Sums of squares for a spin-½ chain with XYY, YYX and Z terms

Each site n ∈ ℤ has a spin ½, with Pauli matrices Xₙ, Yₙ, Zₙ, and

H = Σₙ [−XₙYₙ₊₁Yₙ₊₂ − YₙYₙ₊₁Xₙ₊₂ − Zₙ].

Bound the ground-state energy per site, e, by writing H as a constant plus squares.

Bounds are rounded outwards (lower ones down, upper ones up), but values after ≈ are rounded to the nearest. Gaps come from the printed numbers.

Term by term, e ≥ −3. Anticommuting terms do better, with a term shared among its translates where that helps: (−(1/3)X₁Y₂Y₃ − (1/3)X₂Y₃Y₄ − (1/3)X₃Y₄Y₅ − Z₃)² = 4/3 and (−(1/3)Y₁Y₂X₃ − (1/3)Y₂Y₃X₄ − (1/3)Y₃Y₄X₅)² = 1/3, so e ≥ −√(4/3) − √(1/3) ≥ −1.733.

A square A†A has a nonnegative mean, and a Pauli string's lies in [−1, 1]. Write ≃ for equality once summed over translates.
A = 5 − 3Z₃ − 3X₁Y₂Y₃ − 3X₃Y₄Y₅ has A†A = 52 − 30Z₃ − 30X₁Y₂Y₃ − 30X₃Y₄Y₅ ≃ 52 − 30Z₁ − 60X₁Y₂Y₃.
B = 9 − 6Z₃ − 4Y₁Y₂X₃ − 4Y₂Y₃X₄ − 4Y₃Y₄X₅ has B†B = 165 − 108Z₃ − 72Y₁Y₂X₃ − 72Y₂Y₃X₄ − 72Y₃Y₄X₅ ≃ 165 − 108Z₁ − 216Y₁Y₂X₃.
The summand of H is then ≃ (1/60) A†A + (1/216) B†B − 587/360, so e ≥ −587/360 ≈ −1.6306.

A better choice:
C = 9 − 6Z₃ − 4Y₁Y₂X₃ − 4Y₂Y₃X₄ − 4Y₃Y₄X₅ has C†C = 165 − 108Z₃ − 72Y₁Y₂X₃ − 72Y₂Y₃X₄ − 72Y₃Y₄X₅ ≃ 165 − 108Z₁ − 216Y₁Y₂X₃.
D = 9 − 6Z₃ − 4X₁Y₂Y₃ − 4X₂Y₃Y₄ − 4X₃Y₄Y₅ has D†D = 165 − 108Z₃ − 72X₁Y₂Y₃ − 72X₂Y₃Y₄ − 72X₃Y₄Y₅ ≃ 165 − 108Z₁ − 216X₁Y₂Y₃.
The summand of H is then ≃ (1/216) C†C + (1/216) D†D − 55/36, so e ≥ −55/36 ≈ −1.5278.

Matrix-product states of bond dimension χ give e ≤ −1.300 (χ = 2), −1.480 (χ = 4) and −1.4832 (χ = 8 to 32). From its unrounded means, the best has ⟨C†C⟩ = 4.81 and ⟨D†D⟩ = 4.81. With their weights these contribute 0.0223 + 0.0223 = 0.0446, which up to rounding is its excess over −55/36. The best product state found has −1.0000, which puts the correlation energy at about 0.4832. Gaps to −1.4832 below are fractions of that.

A semidefinite program finds the best squares built from all strings, of limited length, in a window of sites, with leftover terms of H bounded by their size:

most factors | most sites spanned | window | strings | e ≥ | gap | time
1 | 1 | 4 | 13 | −3 | 314% | 0.01 s
1 | 1 | 12 | 37 | −3 | 314% | 0.01 s
2 | 2 | 4 | 40 | −1.700 | 45% | 0.02 s
2 | 2 | 10 | 112 | −1.642 | 33% | 0.07 s
2 | 3 | 6 | 100 | −1.555 | 15% | 0.07 s
3 | 3 | 4 | 112 | −1.625 | 29% | 0.05 s
3 | 3 | 6 | 208 | −1.5276 | 9.2% | 0.2 s
2 | 3 | 10 | 184 | −1.532 | 10% | 0.2 s
3 | 3 | 8 | 304 | −1.497 | 2.9% | 1 s
3 | 3 | 12 | 496 | −1.4921 | 1.8% | 5 s
3 | 4 | 6 | 397 | −1.5276 | 9.2% | 0.4 s
4 | 4 | 6 | 640 | −1.5276 | 9.2% | 2 s

So −1.4921 ≤ e ≤ −1.4832. The lower bound comes from the row (3, 3, 12), by a separate certificate that is not printed.

uncertified mean | best row's optimum | trial state
XₙYₙ₊₁Yₙ₊₂ | 0.399 | 0.382
YₙYₙ₊₁Xₙ₊₂ | 0.399 | 0.382
Zₙ | 0.693 | 0.719